A ladder of bounds on the lowest ¹Σ⁺, ³Σ⁺ and ³Π levels of two electrons on three charges 2/3 (line with spacings R and 2R, R = 2 bohr)

Two electrons move in the continuum around fixed point charges: X(1), X(2) and X(3) lie on a line in that order, with spacings R and 2R, where R = 2. In atomic units Ĥ = h₁ + h₂ + 1/r₁₂, with h = −∇²/2 − (2/3)/r_X(1) − (2/3)/r_X(2) − (2/3)/r_X(3). Energies omit the Coulomb energy among the centres, (4/9)/2 + (4/9)/4 + (4/9)/6 ≈ 0.407. The point group is C∞v, of whose rotations about the z axis only multiples of 45° are used to sort the states. In each of the sectors ¹Σ⁺ (totally symmetric), ³Σ⁺ and ³Π (transforming like x), the levels are E₀ ≤ E₁ ≤ …, with each multiplet counted once. Enclose E₀.

Bounds are rounded outwards (lower ones and ρ down, upper ones up). Percentage gaps come from the printed numbers.

The simplest bound unites the centres. With the hydrogen-like g_A = −∇²/2 − 2/r_A, h = (1/3)g_X(1) + (1/3)g_X(2) + (1/3)g_X(3), so dropping the repulsion and filling each g's shells gives at least −4 for singlets (1s²) and −2.5 for triplets (1s 2s). The states of h below −0.095 are counted by the eigenvalues above 1 of its Birman–Schwinger kernel. Expanding that in 1518 Sturmians, with a bound on the rest, shows that eigenvalue number 31 is at most 0.975, so there are only 30: 10×σ + 6×π + 3×δ + φ. Gaussian orbitals |i⟩ approximate those, and 5×σ + 3×π + δ more allow for correlation. Bounds on their residuals prove h ≥ Σ eᵢ|i⟩⟨i| − 0.095(1 − P), where P projects on all 43. These are the main ones used below, with their radius about the centre of charge, their mean inverse distance from each kind of centre (which shows where they sit) and their e:

orbital | √⟨r²⟩ | ⟨1/r_X(1)⟩ | ⟨1/r_X(2)⟩ | ⟨1/r_X(3)⟩ | e
1σ | 2.40 | 0.64 | 0.74 | 0.23 | −0.7234
2σ | 3.58 | 0.30 | 0.31 | 0.60 | −0.5046
3σ | 4.12 | 0.42 | 0.44 | 0.33 | −0.3552
1π | 4.18 | 0.28 | 0.31 | 0.21 | −0.3296
4σ | 5.7 | 0.25 | 0.24 | 0.20 | −0.2622
2π | 5.9 | 0.20 | 0.20 | 0.22 | −0.2214
5σ | 7.6 | 0.16 | 0.17 | 0.21 | −0.2085
3π | 8.8 | 0.15 | 0.16 | 0.13 | −0.1691
4π | 8.9 | 0.14 | 0.13 | 0.14 | −0.1322

¹Σ⁺ has 15·16/2 (σ⊗σ) + 9·10/2 (π⊗π) + 4·5/2 (δ⊗δ) + 1·2/2 (φ⊗φ) = 176 configurations. ³Σ⁺ has 15·14/2 (σ⊗σ) + 9·8/2 (π⊗π) + 4·3/2 (δ⊗δ) = 147 configurations. ³Π has 15·9 (σ⊗π) + 9·4 (π⊗δ) + 4·1 (δ⊗φ) = 175 configurations. Without repulsion a configuration has its bare energy, the sum of its e. A state with an electron outside P is only known to lie above −0.7234 − 0.095 = −0.8184, a ceiling on every bound from these orbitals. Bazley's projection restores part of the repulsion: by Cauchy–Schwarz, 1/r₁₂ is at least the operator that is (Q r₁₂ Q)⁻¹ on a set Q of configurations and 0 elsewhere, so that replacement lowers every level.

Alone in Q, a configuration is lifted by 1/⟨r₁₂⟩, which is less than its true ⟨1/r₁₂⟩, while the others stay at their bare energies. The lowest few are:

sector | configuration | bare | ⟨r₁₂⟩ | bare + 1/⟨r₁₂⟩ | ⟨1/r₁₂⟩
¹Σ⁺ | (1σ)² | −0.7234 − 0.7234 = −1.4468 | 2.563 | −1.06 | 0.520
¹Σ⁺ | 1σ 2σ | −0.7234 − 0.5046 = −1.2280 | 4.166 | −0.99 | 0.324
¹Σ⁺ | 1σ 3σ | −0.7234 − 0.3552 = −1.0786 | 3.838 | −0.82 | 0.406
¹Σ⁺ | (2σ)² | −0.5046 − 0.5046 = −1.0092 | 3.806 | −0.75 | 0.382
³Σ⁺ | 1σ 2σ | −0.7234 − 0.5046 = −1.2280 | 4.833 | −1.02 | 0.237
³Σ⁺ | 1σ 3σ | −0.7234 − 0.3552 = −1.0786 | 4.325 | −0.85 | 0.279
³Σ⁺ | 1σ 4σ | −0.7234 − 0.2622 = −0.9856 | 5.597 | −0.81 | 0.207
³Σ⁺ | 1σ 5σ | −0.7234 − 0.2085 = −0.9319 | 7.780 | −0.80 | 0.153
³Π | 1σ 1π | −0.7234 − 0.3296 = −1.0530 | 4.531 | −0.83 | 0.260
³Π | 1σ 2π | −0.7234 − 0.2214 = −0.9448 | 6.131 | −0.78 | 0.194
³Π | 1σ 3π | −0.7234 − 0.1691 = −0.8925 | 8.376 | −0.77 | 0.148
³Π | 1σ 4π | −0.7234 − 0.1322 = −0.8556 | 8.777 | −0.74 | 0.134

With Q made of all configurations of the lowest orbitals (30 s in all), each sector's first two levels are bounded as follows:

orbitals | size of Q in ¹Σ⁺ | E₀ ≥ | E₁ ≥ | size of Q in ³Σ⁺ | E₀ ≥ | E₁ ≥ | size of Q in ³Π | E₀ ≥ | E₁ ≥
1 | 1 | −1.2280 | −1.0786 | 0 | −1.2280 | −1.0786 | 0 | −1.0530 | −0.9448
2 | 3 | −1.0786 | −1.0696 | 1 | −1.0786 | −1.0212 | 0 | −1.0530 | −0.9448
3 | 6 | −1.0682 | −0.9856 | 3 | −1.0185 | −0.9856 | 0 | −1.0530 | −0.9448
5 | 7 | −1.0665 | −0.9856 | 3 | −1.0185 | −0.9856 | 3 | −0.9448 | −0.8925
8 | 13 | −1.0653 | −0.9631 | 7 | −1.0182 | −0.9319 | 8 | −0.8925 | −0.8556
13 | 22 | −1.0646 | −0.9619 | 13 | −1.0170 | −0.8893 | 18 | −0.8556 | −0.8466
18 | 47 | −1.0639 | −0.9611 | 34 | −1.0167 | −0.8410 | 36 | −0.8466 | −0.8379
30 | 83 | −1.0634 | −0.9602 | 63 | −1.0162 | −0.8401 | 81 | −0.8376 | ceiling
36 | 121 | −1.0615 | −0.9569 | 97 | −1.0154 | −0.8386 | 123 | −0.8372 | ceiling
43 | 176 | −1.0571 | −0.9517 | 147 | −1.0139 | −0.8364 | 175 | −0.8359 | ceiling

For a normalized ψ of K symmetrized correlated Gaussians, λ = ⟨Ĥ⟩ is an upper bound and r = (Ĥ − λ)ψ is the residual. If λ < ρ ≤ E₁, then (Ĥ − E₀)(Ĥ − ρ) ≥ 0, which gives Temple's E₀ ≥ λ − ‖r‖²/(ρ − λ). Even with half its kinetic energy, h is certified to stay above −1.03. So with T the electrons' kinetic energy and any s > 0, Ĥ + c ≥ (T + s)/2 for c = 2.06 + s/2. Dividing the product by Ĥ + c discounts the residual's short wavelengths, and gives the weighted bound E₀ ≥ λ − μ(ρ + c)/(ρ − λ) for a certified μ ≥ 2⟨r|(T + s)⁻¹|r⟩. Both norms are rounded up far enough to cover the rounding of λ.

¹Σ⁺ has ρ = −0.952, s = 0.5 and c = 2.31:

K | λ | ‖r‖² | μ | Temple's bound | weighted bound | seconds
4 | −1.021 | 0.172 | 0.0515 | −3.52 | −2.035 | 0.3
8 | −1.039 | 0.136 | 0.0237 | −2.61 | −1.409 | 0.5
16 | −1.0488 | 0.0844 | 0.00640 | −1.921 | −1.1386 | 1.2
32 | −1.0511 | 0.0474 | 0.00130 | −1.530 | −1.0690 | 2.5
64 | −1.05161 | 0.0206 | 0.000166 | −1.259 | −1.05388 | 5.8
128 | −1.051673 | 0.00746 | 1.56×10⁻⁵ | −1.1266 | −1.051886 | 15
256 | −1.0516787 | 0.00273 | 2.26×10⁻⁶ | −1.0791 | −1.0517095 | 41

In the last row ρ − λ = 0.0996787, so the weighted bound subtracts 2.26×10⁻⁶·1.358/0.0996787 ≤ 0.0000308.

³Σ⁺ has ρ = −0.837, s = 0.5 and c = 2.31:

K | λ | ‖r‖² | μ | Temple's bound | weighted bound | seconds
4 | −0.994 | 0.166 | 0.0318 | −2.06 | −1.293 | 0.2
8 | −1.0062 | 0.113 | 0.0120 | −1.675 | −1.1107 | 0.4
16 | −1.0108 | 0.0743 | 0.00348 | −1.439 | −1.0403 | 0.9
32 | −1.01223 | 0.0386 | 0.000714 | −1.233 | −1.01824 | 1.9
64 | −1.012493 | 0.0163 | 8.63×10⁻⁵ | −1.1054 | −1.013218 | 5.2
128 | −1.0125232 | 0.00621 | 7.91×10⁻⁶ | −1.0480 | −1.0125896 | 15
256 | −1.01252589 | 0.00203 | 7.99×10⁻⁷ | −1.0241 | −1.01253260 | 51

In the last row ρ − λ = 0.17552589, so the weighted bound subtracts 7.99×10⁻⁷·1.473/0.17552589 ≤ 0.00000671.

³Π has ρ = −0.819, s = 0.5 and c = 2.31 (its Gaussians also reach ³Φ, which Bazley's bound puts above −0.8184):

K | λ | ‖r‖² | μ | Temple's bound | weighted bound | seconds
4 | −0.820 | 0.0978 | 0.0201 | −98.7 | −30.790 | 0.4
8 | −0.8303 | 0.0644 | 0.00733 | −6.53 | −1.7975 | 0.8
16 | −0.8332 | 0.0432 | 0.00251 | −3.88 | −1.0968 | 1.7
32 | −0.8343 | 0.0203 | 0.000538 | −2.17 | −0.8868 | 3.7
64 | −0.83458 | 0.0119 | 0.000105 | −1.599 | −0.84463 | 8.7
128 | −0.83462 | 0.00500 | 2.08×10⁻⁵ | −1.155 | −0.83661 | 24
256 | −0.834629 | 0.00227 | 4.63×10⁻⁶ | −0.980 | −0.835071 | 83

In the last row ρ − λ = 0.015629, so the weighted bound subtracts 4.63×10⁻⁶·1.491/0.015629 ≤ 0.000442.

Here are the lower bounds together. In brackets is each one's gap to the best upper bound, relative to the ionization energy (the ion's ground energy, from a separate trial function, less this level's upper bound: −0.723 + 1.051 = 0.328 for ¹Σ⁺, −0.723 + 1.012 = 0.289 for ³Σ⁺, −0.723 + 0.834 = 0.111 for ³Π).

method | ¹Σ⁺ | ³Σ⁺ | ³Π
united centres | −4 (899%) | −2.5 (515%) | −2.5 (1500%)
bare | −1.4468 (120%) | −1.2280 (75%) | −1.0530 (197%)
Bazley, one configuration | −1.2280 (54%) | −1.0786 (23%) | −0.9448 (99%)
Bazley, 43 orbitals | −1.0571 (1.7%) | −1.0139 (0.48%) | −0.8359 (1.1%)
Temple | −1.0791 (8.4%) | −1.0241 (4.0%) | −0.980 (131%)
weighted | −1.0517095 (0.0094%) | −1.01253260 (0.0023%) | −0.835071 (0.40%)
E₀ ∈ | [−1.0517095, −1.0516787] | [−1.01253260, −1.01252589] | [−0.835071, −0.834629]

³Σ⁺ − ¹Σ⁺ is in [0.03914610, 0.03918361], and the first row whose bound on ³Σ⁺ proves that order is "Bazley, 43 orbitals". ³Π − ¹Σ⁺ is in [0.2166077, 0.2170805], and the first row whose bound on ³Π proves that order is "Bazley, one configuration". Adding at most 0.408 for the centres puts ¹Σ⁺ below −0.643, at least 0.198 below separated centres with one 1s electron on a charge 2/3 and one 1s electron on another charge 2/3 (−2/9 − 2/9 = −4/9), which is not the only way to break up. Adding at most 0.408 for the centres puts ³Σ⁺ below −0.604, at least 0.159 below separated centres with one 1s electron on a charge 2/3 and one 1s electron on another charge 2/3. The lowest triplet is ³Σ⁺, as the same methods give ³Π ≥ −0.835071 and at least −0.8184 in every other sector. The last trial functions have these means, which are not bounds (Σ runs over the electrons, and equivalent centres are averaged):

state | kinetic energy | r₁₂ | 1/r₁₂ | Σ1/r_X(1) | Σ1/r_X(2) | Σ1/r_X(3)
¹Σ⁺ | 0.509 | 4.55 | 0.273 | 0.977 | 1.077 | 0.696
³Σ⁺ | 0.605 | 5.62 | 0.197 | 0.913 | 0.936 | 0.873
³Π | 0.428 | 6.71 | 0.174 | 0.823 | 0.911 | 0.422